An electron in a nanocrystal of cubic symmetry with 38 facets

In nm, the crystal is cut out by x ≤ 5, x + y + z ≤ 8 and 2x + y + z ≤ 12, with their images under every permutation and sign change of x, y and z. Bound the lowest eigenvalue λ of the continuum −∇² with hard walls, and the confinement energy 38.1λ/m meV for an effective mass of m = 0.1 electron masses.

Bounds are rounded outwards (lower ones down, upper ones up). Gaps, percentages and energies in meV come from the printed bounds.

facet | copies | corners | area | distance from (0, 0, 0) | copies×area/distance
x = 5 | 6 | (5, 0, −2), (5, 2, 0), (5, 0, 2), (5, −2, 0) | 8 | 5 | 48/5
x + y + z = 8 | 8 | (4, 4, 0), (0, 4, 4), (4, 0, 4) | 8√3 | 8√3/3 | 24
2x + y + z = 12 | 24 | (5, 2, 0), (4, 4, 0), (4, 0, 4), (5, 0, 2) | 3√6 | 2√6 | 36

The volume is 80 + 512/3 + 288 = 1616/3, and a ball of that volume has a lower level (Faber–Krahn), so λ ≥ 0.3873. A trial state that is constant on scaled copies of the surface gives λ ≤ π²Σ(area/distance)/(3×volume) ≈ π²×69.600/(3×538.67), at most 0.4251.

The section at height z or −z has the area S = 88 − 8z − 2z² for 0 ≤ z ≤ 2, 96 − 16z for 2 ≤ z ≤ 4 and 288 − 96z + 8z² for 4 ≤ z ≤ 5. By Faber–Krahn in the plane it costs at least V = (2.4048255…)²π/S, so the lowest level of −f″ + Vf is a lower bound. With each slab's least V, integrate −f″ + Vf = 0.359f downwards from f(5) = 0:

down to z | largest S | V ≥ | −f′/f
4.75 | 12.50 | 1.45 | 4.09
4.5 | 18.00 | 1.00 | 2.11
4.25 | 24.50 | 0.741 | 1.45
4 | 32.00 | 0.567 | 1.10
3.75 | 36.00 | 0.504 | 0.894
3.5 | 40.00 | 0.454 | 0.750
3.25 | 44.00 | 0.412 | 0.643
3 | 48.00 | 0.378 | 0.558
2.75 | 52.00 | 0.349 | 0.487
2.5 | 56.00 | 0.324 | 0.427
2.25 | 60.00 | 0.302 | 0.373
2 | 64.00 | 0.283 | 0.323
1.75 | 67.88 | 0.267 | 0.278
1.5 | 71.50 | 0.254 | 0.235
1.25 | 74.88 | 0.242 | 0.194
1 | 78.00 | 0.232 | 0.155
0.75 | 80.88 | 0.224 | 0.117
0.5 | 83.50 | 0.217 | 0.079
0.25 | 85.88 | 0.211 | 0.041
0 | 88.00 | 0.206 | 0.0024

With no node and f still growing at the middle, λ ≥ 0.359. Among states even under x → −x, y → −y and z → −z, Liu's Crouzeix–Raviart bound (9976 faces) puts the first two levels above 0.378 and 1.11. Given the second, Lehmann–Goerisch turns each Ritz upper bound into a lower one, here with polynomials on 87 tetrahedra:

degree | functions | lower | upper | gap/upper | time
2 | 131 | 0.3943 | 0.4000 | 1.4% | 20 ms
3 | 423 | 0.39619 | 0.39655 | 0.091% | 50 ms
4 | 982 | 0.396303 | 0.396401 | 0.025% | 0.1 s
6 | 3249 | 0.396341 | 0.396359 | 0.0045% | 0.9 s

With 0.396341 ≤ λ ≤ 0.396359, the energy is 151.005 to 151.013 meV, of which Faber–Krahn proves 98% and the slices 91%. The lowest level that is odd under x → −x lies in [0.80856, 0.80884], by the same method, so it is 157.04 to 157.17 meV higher.